A sum of squares for a multi-spin Ising model in a transverse field on an infinite three-leg ladder

Each site has a spin ½ with Pauli matrices X, Y, Z, and a string is a product of these. H is the sum of h over all shifts of the site numbers by multiples of 3. Enclose the ground-state energy per cell, e₀, for
  (a) h = −3Z₁Z₂Z₄Z₅ − 3Z₂Z₃Z₅Z₆ − 2X₁ − 2X₂ − 2X₃
  (b) h = −4Z₁Z₂Z₄Z₅ − 4Z₂Z₃Z₅Z₆ − X₁ − X₂ − X₃

Bounds are rounded outwards (lower ones down, upper ones up). Unless stated otherwise, percentages come from the rounded numbers as printed.

(a) Giving each term its own lowest eigenvalue, e₀ ≥ −12. The aim is to write the energy as a constant plus squares A†A, whose means cannot be negative. H is unchanged by shifts. Average the ground state over them, and write ≃ between operators that then have equal means. In A†A, two strings with real coefficients leave a cross term only if they commute, and a relative factor i reverses that. Take
  A₁ = 3 − 6X₄ + 2X₇ − 4iZ₁Z₂Y₄Z₅
    A₁†A₁ = 65 − 36X₄ + 12X₇ − 24X₄X₇ − 48Z₁Z₂Z₄Z₅ ≃ 65 − 24X₁ − 24X₁X₄ − 48Z₁Z₂Z₄Z₅
  A₂ = 6 − 3X₃ − 3X₆ + 2iZ₁Y₂Z₄Z₅ − 4iY₂Z₃Z₅Z₆ − 3Z₁Z₃Z₄Z₆
    A₂†A₂ = 83 − 36X₃ − 36X₆ − 52Z₁Z₃Z₄Z₆ + 18X₃X₆ + 24Y₂Y₃Z₅Z₆ + 24Y₂Z₃Z₅Y₆ ≃ 83 − 72X₃ − 52Z₁Z₃Z₄Z₆ + 18X₃X₆ + 24Y₂Y₃Z₅Z₆ + 24Y₂Z₃Z₅Y₆
  A₃ = 4 − 6Z₁Z₂Z₄Z₅ + 2iY₁Z₂Z₄Z₅ + 3iZ₁Z₂Y₄Z₅
    A₃†A₃ = 65 − 48Z₁Z₂Z₄Z₅ − 24X₁ − 36X₄ + 12X₁X₄ ≃ 65 − 48Z₁Z₂Z₄Z₅ − 60X₁ + 12X₁X₄
  A₄ = 9 − 12Z₂Z₃Z₅Z₆ − 2X₃ − 2X₆ + 6iY₂Z₃Z₅Z₆ + 3Z₁Z₃Z₄Z₆
    A₄†A₄ = 278 − 216Z₂Z₃Z₅Z₆ − 36X₃ − 36X₆ + 54Z₁Z₃Z₄Z₆ − 144X₂ − 72Z₁Z₂Z₄Z₅ + 8X₃X₆ − 24Y₂Y₃Z₅Z₆ − 24Y₂Z₃Z₅Y₆ ≃ 278 − 216Z₂Z₃Z₅Z₆ − 72X₃ + 54Z₁Z₃Z₄Z₆ − 144X₂ − 72Z₁Z₂Z₄Z₅ + 8X₃X₆ − 24Y₂Y₃Z₅Z₆ − 24Y₂Z₃Z₅Y₆
Let W = A₁†A₁ + A₂†A₂ + 2A₃†A₃ + A₄†A₄, and compare it with the energy term by term:
operator | coefficient in W | in 72h
Z₁Z₂Z₄Z₅ | −48 + 2·(−48) − 72 = −216 | −216
Z₂Z₃Z₅Z₆ | −216 | −216
X₁ | −24 + 2·(−60) = −144 | −144
X₂ | −144 | −144
X₃ | −72 − 72 = −144 | −144
X₁X₄ | −24 + 2·12 = 0 | 0
Z₁Z₃Z₄Z₆ | −52 + 54 = 2 | 0
X₃X₆ | 18 + 8 = 26 | 0
Y₂Y₃Z₅Z₆ | 24 − 24 = 0 | 0
Y₂Z₃Z₅Y₆ | 24 − 24 = 0 | 0
1 | 65 + 83 + 2·65 + 278 = 556 | 0
So 72h ≃ W − 556 − 2Z₁Z₃Z₄Z₆ − 26X₃X₆. As ⟨W⟩ ≥ 0 and no string's mean exceeds 1 in size, e₀ ≥ (−556 − 2 − 26)/72 = −73/9 ≥ −8.1112.

For an upper bound, take these blocks side by side (unnormalized, with Z = 1 on ↑), repeated every three sites:
  |↑⟩ + 5|↓⟩ on site 1, with ⟨X₁⟩ = 5/13, ⟨Z₁⟩ = −12/13
  7|↑⟩ + |↓⟩ on site 2, with ⟨X₂⟩ = 7/25, ⟨Z₂⟩ = 24/25
  5|↑⟩ + |↓⟩ on site 3, with ⟨X₃⟩ = 5/13, ⟨Z₃⟩ = 12/13
A term's mean is the product of its parts' means in the blocks. This gives ⟨h⟩ = −3·(−12/13)·(24/25)·(−12/13)·(24/25) − 3·(24/25)·(12/13)·(24/25)·(12/13) − 2·(5/13) − 2·(7/25) − 2·(5/13) ≤ −6.8100.

Hence −8.1112 ≤ e₀ ≤ −6.8100, a gap of 19% of the trial energy's depth below the spectrum's mean (at 0). A ring of 12 sites gives −7.471 (uncertified). Of the unrounded lower bound's slack in that ring, in shares rounded to add up, the squares in turn hold 9%, 19%, 11%, 39%, and the leftover terms 22%.

(b) Term by term, e₀ ≥ −11. Average as before. Take
  A₁ = 8 − 4Z₁Z₂Z₄Z₅ − 4Z₂Z₃Z₅Z₆ − X₅ − X₆
    A₁² = 98 − 64Z₁Z₂Z₄Z₅ − 64Z₂Z₃Z₅Z₆ − 16X₅ − 16X₆ + 32Z₁Z₃Z₄Z₆ + 8Z₁Z₂Z₄Z₅X₆ + 2X₅X₆ ≃ 98 − 64Z₁Z₂Z₄Z₅ − 64Z₂Z₃Z₅Z₆ − 16X₂ − 16X₃ + 32Z₁Z₃Z₄Z₆ + 8Z₁Z₂Z₄Z₅X₆ + 2X₂X₃
  A₂ = 4 − 2X₁ − iZ₂Z₃Y₅Z₆ + iZ₂Z₃Z₅Y₆ − 4Z₁Z₃Z₄Z₆
    A₂†A₂ = 38 − 16X₁ − 32Z₁Z₃Z₄Z₆ − 2X₅X₆ − 8Z₁Z₂Z₄Z₅X₆ ≃ 38 − 16X₁ − 32Z₁Z₃Z₄Z₆ − 2X₂X₃ − 8Z₁Z₂Z₄Z₅X₆
Let W = A₁² + A₂†A₂:
operator | in W | in 16h
Z₁Z₂Z₄Z₅ | −64 | −64
Z₂Z₃Z₅Z₆ | −64 | −64
X₁ | −16 | −16
X₂ | −16 | −16
X₃ | −16 | −16
Z₁Z₃Z₄Z₆ | 32 − 32 = 0 | 0
Z₁Z₂Z₄Z₅X₆ | 8 − 8 = 0 | 0
X₂X₃ | 2 − 2 = 0 | 0
1 | 98 + 38 = 136 | 0
So 16h ≃ W − 136. As ⟨W⟩ ≥ 0, e₀ ≥ −17/2 = −8.5.

For an upper bound, take the uniform mixture with Z₁Z₂Z₄Z₅ = Z₂Z₃Z₅Z₆ = 1, repeated every three sites. Only products of the fixed strings have nonzero means, so ⟨X₁⟩ = ⟨X₂⟩ = ⟨X₃⟩ = 0. This gives ⟨h⟩ = −4 − 4 = −8.

Hence −8.5 ≤ e₀ ≤ −8, a gap of 6.3% of the trial energy's depth below the spectrum's mean (at 0). A ring of 12 sites gives −8.178. The squares hold 32%, 68%.